Weighted cluster bounds for the spinless t–V model on a chain with triangles and two sites per cell at n = 1/2

Spinless fermions move on an infinite one-dimensional lattice with sites A and B in each cell. Each cell's bonds, with the far end's cell offset in brackets, are of three types:
  α: A–B
  β: A–B(1), B–A(1)
  γ: B–B(1)
Coordination numbers are 3 for A, and 5 for B.

  H = Σ_bonds [−t T_ij + V q_i q_j],

with T_ij = c†_i c_j + h.c. and q_i = n_i − ½. Here t = 1 and V = 6. There are n = 1/2 fermions per site, or 1 per cell, and e is the ground-state energy per site. How well do clusters of 2 to 14 sites bound e from below?

Bounds are rounded outwards (lower ones down, upper ones up). Unless stated otherwise, gaps and percentages come from the printed numbers.

Single bonds. First write H as a sum of two-site operators h.
  α, 1 per cell (1 = A, 2 = B): h = −T_12 + 6 q_1 q_2. With N = 0 to 2 fermions the lowest levels are 1.5, −2.5 and 1.5.
  β, 2 per cell (1 = A, 2 = B): the same h as α.
  γ, 1 per cell (1 = B, 2 = B): the same h as α.
The minima add, so e ≥ [−2.5 + 2 × (−2.5) − 2.5]/2 = −5.0000.

Upper bounds come from trial states. Uncorrelated sites, filled at random, have energy 0. A Hartree–Fock state with about equal densities on equivalent sites gives e ≤ −1.76712. Matrix-product states of bond dimension 16 and 40 give e ≤ −1.77569 and −1.77572. A gap is the distance from a lower bound to −1.77572, relative to the energy 1.77572 gained over the uncorrelated sites.

Anderson's clusters. Averaging a ground state over the lattice's symmetries keeps its energy and gives equivalent terms equal means. So if a cluster operator h has the same total coefficient, for each type of term, as one cell of H − μ Σ q_i, then 2e = ⟨h⟩, which is at least the lowest level λ of h over all sectors of particle number. Each bound has its own best μ, and a cluster's means refer to a mixture of the lowest states of h with the right density. The table gives the lower bound on e when each total is shared equally, and when the shares are optimized. Sites are named by position, so B1 is site B of cell 1.
row | sites | shape | bonds | largest sector | equal weights | optimized | gap | seconds
(a) | A0 B0 B1 | triangle | 1α 1β 1γ | 3 | −2.59422 | −2.55537 | 44% | <0.1
(b) | A0 B0 A1 B1 | two triangles | 2α 2β 1γ | 6 | −2.55537 | −2.55537 | 44% | <0.1
(c) | B0 A1 B1 B2 | two triangles | 1α 2β 2γ | 6 | −2.07237 | −2.05902 | 16% | <0.1
(d) | A0 B0 A1 B1 B2 | three triangles | 2α 3β 2γ | 10 | −2.09869 | −1.97708 | 11% | <0.1
(e) | A0 B0 A1 B1 A2 B2 | four triangles | 3α 4β 2γ | 20 | −2.03749 | −1.90540 | 7.3% | <0.1
(f) | A0 B0 A1 B1 A2 B2 B3 | five triangles | 3α 5β 3γ | 35 | −1.95260 | −1.86604 | 5.1% | 0.2
(g) | A0 B0 A1 B1 A2 B2 A3 B3 | six triangles | 4α 6β 3γ | 70 | −1.96568 | −1.85256 | 4.3% | 0.2
(h) | A0 B0 A1 B1 A2 B2 A3 B3 B4 | seven triangles | 4α 7β 4γ | 126 | −1.90372 | −1.81769 | 2.4% | 0.5
(i) | A0 B0 A1 B1 A2 B2 A3 B3 A4 B4 | eight triangles | 5α 8β 4γ | 252 | −1.90580 | −1.80384 | 1.6% | 0.4
(j) | A0 B0 A1 B1 A2 B2 A3 B3 A4 B4 A5 B5 | ten triangles | 6α 10β 5γ | 924 | −1.88001 | −1.79145 | 0.89% | 1
(k) | A0 B0 A1 B1 A2 B2 A3 B3 A4 B4 A5 B5 A6 B6 | twelve triangles | 7α 12β 6γ | 3432 | −1.85978 | −1.78160 | 0.33% | 5
With equal weights (d), (g) and (i) each lose to some smaller cluster. Optimized, (g) with 8 sites beats every equal-weight row.

Number the sites as listed, from 1. Row (a) has bonds α 12, β 13, γ 23. Its optimized weights, at μ = 4.6, round to
  h = −T_12 − 2 T_13 − T_23 + 6 q_1 q_2 + 12 q_1 q_3 + 6 q_2 q_3 − 4.6 q_1 − 0.21 q_2 − 4.39 q_3.
With 0, 1, 2, … fermions the lowest levels are about 10.60, −5.108, −5.114, 1.40. The proved minimum gives e ≥ −5.11385/2 ≥ −2.55693. A separate certificate, not shown, has less rounded coefficients, and its own minimum over all particle numbers gives −2.55537.

Row (d) has bonds α 12 34, β 14 23 35, γ 24 45. Its optimized weights, at μ = 0.36, round to
  h = −0.28 T_12 − 0.72 T_34 − 0.12 T_14 − 0.86 T_23 − 1.02 T_35 − 0.42 T_24 − 0.58 T_45 + 3.05 q_1 q_2 + 2.95 q_3 q_4 + 3.06 q_1 q_4 + 5.34 q_2 q_3 + 3.6 q_3 q_5 + 4.7 q_2 q_4 + 1.3 q_4 q_5 − 0.14 q_1 − 0.22 q_3 − 0.18 q_2 − 0.28 q_4 + 0.1 q_5.
The levels are about 6.36, −1.55, −3.957, −3.955, −1.42, 5.64. The proved minimum gives e ≥ −3.95659/2 ≥ −1.97830. A separate certificate with less rounded coefficients gives −1.97708.

Row (e) has bonds α 12 34 56, β 14 23 36 45, γ 24 46. Its optimized weights, at μ = −0.52, round to
  h = −0.32(T_12 + T_56)/2 − 0.68 T_34 − 1.19(T_14 + T_45)/2 − 0.81(T_23 + T_36)/2 − (T_24 + T_46)/2 + 1.85(q_1 q_2 + q_5 q_6)/2 + 4.15 q_3 q_4 + 6.96(q_1 q_4 + q_4 q_5)/2 + 5.04(q_2 q_3 + q_3 q_6)/2 + 6(q_2 q_4 + q_4 q_6)/2 + 0.45(q_1 + q_5)/2 + 0.07 q_3 + 0.13(q_2 + q_6)/2 + 0.39 q_4.
The levels are about 5.48, −3.04, −3.814, −3.810, −3.809, −2.69, 6.52. The proved minimum gives e ≥ −3.81439/2 ≥ −1.90720. A separate certificate with less rounded coefficients gives −1.90540.

Row (g) has bonds α 12 34 56 78, β 14 23 36 45 58 67, γ 24 46 68. In its certificate, at μ = −0.83, h is the sum over rows of the coefficient times the average of the operators.
operators | equal share | mean at equal shares (uncertified) | optimized coefficient, rounded
T_ij on α bonds, total −1:
  T_12, T_78 | 1/2 | 0.23 | −0.16
  T_34, T_56 | 1/2 | 0.09 | −0.84
T_ij on β bonds, total −2:
  T_14, T_67 | 1/3 | 0.70 | −0.35
  T_23, T_58 | 1/3 | 0.64 | −0.36
  T_36, T_45 | 1/3 | 0.26 | −1.29
T_ij on γ bonds, total −1:
  T_24, T_68 | 2/3 | 0.25 | −0.35
  T_46 | 1/3 | 0.07 | −0.65
q_i q_j on α bonds, total 6:
  q_1 q_2, q_7 q_8 | 1/2 | −0.05 | 2.21
  q_3 q_4, q_5 q_6 | 1/2 | −0.04 | 3.79
q_i q_j on β bonds, total 12:
  q_1 q_4, q_6 q_7 | 1/3 | −0.21 | 5.74
  q_2 q_3, q_5 q_8 | 1/3 | −0.22 | 2.6
  q_3 q_6, q_4 q_5 | 1/3 | −0.15 | 3.66
q_i q_j on γ bonds, total 6:
  q_2 q_4, q_6 q_8 | 2/3 | 0.02 | 4.93
  q_4 q_6 | 1/3 | −0.01 | 1.07
q_i on A, total 0.83:
  q_1, q_7 | 1/2 | 0.18 | 0.75
  q_3, q_5 | 1/2 | 0.25 | 0.08
q_i on B, total 0.83:
  q_2, q_8 | 1/2 | −0.24 | −0.13
  q_4, q_6 | 1/2 | −0.18 | 0.96
The levels are about 5.17, −0.45, −3.35, −3.702, −3.706, −3.702, −3.57, 0.60, 6.83. The proved minimum gives e ≥ −3.70566/2 = −1.85283. A separate certificate with less rounded coefficients gives −1.85256. Equal weights let ⟨T_14⟩ exceed ⟨T_36⟩ by 0.44, and the optimum brings both to about 0.45.

Reweighting (g) gains 0.11312, or 60% of its gap at equal weights. By the unrounded bounds of separate runs, reweighting only T_ij gives 59% of that gain, only q_i q_j gives 50% and only q_i gives 7%. Reweighting all but T_ij gives 65%, all but q_i q_j gives 82% and all but q_i gives 92%.

The gap 0.07684 of (g) splits among the terms of H by the difference of their uncertified means:
term | coefficient per site | mean in the bound | in the best trial state | part of the gap
T_ij on α bonds | −0.5 | 0.1635 | 0.3275 | −0.082
T_ij on β bonds | −1 | 0.4491 | 0.3090 | 0.140
T_ij on γ bonds | −0.5 | 0.1558 | 0.1220 | 0.017
q_i q_j on α bonds | 3 | −0.0438 | −0.1884 | −0.434
q_i q_j on β bonds | 6 | −0.1947 | −0.1908 | 0.023
q_i q_j on γ bonds | 3 | 0.0185 | 0.1561 | 0.413

Result: −1.78160 ≤ e ≤ −1.77572, a gap of 0.33%. The lower bound comes from row (k), by a separate certificate that is not shown.